Concavity in a coupling for the Bose–Hubbard model on a square

The bonds ⟨ij⟩ are 1–2, 1–4, 2–3, 3–4. N bosons have H = −Σ t(bᵢ†bⱼ + bⱼ†bᵢ) + Σ U nᵢ(nᵢ − 1)/2. Bound the lowest eigenvalue E(U) over the whole range given, and at its midpoint the ground-state mean O of dH/dU, which is Σ nᵢ(nᵢ − 1)/2.
  (a) N = 3; t = 2; −3 ≤ U ≤ 1
  (b) N = 3; t = 3; 0 ≤ U ≤ 4
  (c) N = 3; t = 2; −2 ≤ U ≤ 4

Bounds are rounded outwards (lower ones down, upper ones up). Percentages come from the rounded numbers as printed.

(a) Use the symmetric wavefunction ψ of the N positions, labelled by the sites' occupations. A hop from a site with n bosons then carries a factor n. No off-diagonal element is positive, so by Perron–Frobenius some ground state is nonnegative and has every symmetry. Up to the site permutations (1 2 3 4) and (1 3), the amplitudes (with their weights) are ψ₁ on 3000 (4), ψ₂ on 2100 (24), ψ₃ on 2010 (12), ψ₄ on 1110 (24). The weight w counts the configurations that share an amplitude, times N!/Π nᵢ!. H is symmetric for the squared norm Σ wψ², and ⟨H⟩ = Σ wψ(Hψ)/Σ wψ². On the amplitudes, H acts as
  (Hψ)₁ = 3Uψ₁ − 12ψ₂
  (Hψ)₂ = −2ψ₁ + (−4 + U)ψ₂ − 2ψ₃ − 4ψ₄
  (Hψ)₃ = −4ψ₂ + Uψ₃ − 8ψ₄
  (Hψ)₄ = −4ψ₂ − 4ψ₃ − 4ψ₄

For any positive ψ, the lowest level is a weighted average of the entry-by-entry ratios Hψ/ψ, as the overlap of ψ with that nonnegative ground state shows. So the least ratio is a lower bound (Barta). Barta's bound at the two ends:
  at U = −3, ψ = (50, 25, 19, 16) gives Hψ = (−750, −377, −285, −240) and E ≥ −15.08
  at U = 1, ψ = (26, 31, 33, 35) gives Hψ = (−294, −351, −371, −396) and E ≥ −351/31 ≥ −11.33
A minimum of linear functions is concave, so in between E lies above the chord through these bounds: E ≥ −12.2675 + 0.9375U.

The trial state (11, 9, 8, 8) gives
  E ≤ [−4752 − 22896 − 9600 − 19200 + (1452 + 1944 + 768)U]/(484 + 1944 + 768 + 1536) = (−56448 + 4164U)/4732,
so −13.205 ≤ E(−1) ≤ −12.8. The midpoint's ground state is a trial state at both ends, so E(midpoint ± s) ≤ E(midpoint) ± sO. Thus (−11.33 + 12.8)/2 ≤ O ≤ (−12.8 + 15.08)/2, or 0.735 ≤ O ≤ 1.140. Numerically (uncertified) E(−1) ≈ −12.816 and O ≈ 0.890, so the range is 46% of |O|.

(b) Now
  (Hψ)₁ = 3Uψ₁ − 18ψ₂
  (Hψ)₂ = −3ψ₁ + (−6 + U)ψ₂ − 3ψ₃ − 6ψ₄
  (Hψ)₃ = −6ψ₂ + Uψ₃ − 12ψ₄
  (Hψ)₄ = −6ψ₂ − 6ψ₃ − 6ψ₄

Barta's bound at the two ends:
  at U = 0, ψ = (1, 1, 1, 1) gives Hψ = (−18, −18, −18, −18) and E ≥ −18
  at U = 4, ψ = (25, 38, 43, 51) gives Hψ = (−384, −586, −668, −792) and E ≥ −668/43 ≥ −15.54
The chord gives E ≥ −18 + 0.615U.

The trial state (9, 11, 12, 13) gives
  E ≤ [−7128 − 54648 − 31968 − 67392 + (972 + 2904 + 1728)U]/(324 + 2904 + 1728 + 4056) = (−161136 + 5604U)/9012,
so −16.770 ≤ E(2) ≤ −16.63. The ends then give (−15.54 + 16.63)/2 ≤ O ≤ (−16.63 + 18)/2, or 0.545 ≤ O ≤ 0.685. Numerically E(2) ≈ −16.638 and O ≈ 0.620, so the range is 23% of |O|.

(c) Now
  (Hψ)₁ = 3Uψ₁ − 12ψ₂
  (Hψ)₂ = −2ψ₁ + (−4 + U)ψ₂ − 2ψ₃ − 4ψ₄
  (Hψ)₃ = −4ψ₂ + Uψ₃ − 8ψ₄
  (Hψ)₄ = −4ψ₂ − 4ψ₃ − 4ψ₄

Barta's bound at the two ends:
  at U = −2, ψ = (49, 32, 27, 24) gives Hψ = (−678, −440, −374, −332) and E ≥ −374/27 ≥ −13.86
  at U = 4, ψ = (15, 26, 31, 40) gives Hψ = (−132, −252, −300, −388) and E ≥ −97/10 = −9.7
The chord gives E ≥ −12.474 + 0.693U, with its left end kept and its slope rounded down.

The trial state (11, 13, 14, 15) gives
  E ≤ [−6864 − 50544 − 28896 − 60480 + (1452 + 4056 + 2352)U]/(484 + 4056 + 2352 + 5400) = (−146784 + 7860U)/12292,
so −11.781 ≤ E(1) ≤ −11.3. The ends then give (−9.7 + 11.3)/3 ≤ O ≤ (−11.3 + 13.86)/3, or 0.533 ≤ O ≤ 0.854. Numerically E(1) ≈ −11.303 and O ≈ 0.649, so the range is 49% of |O|.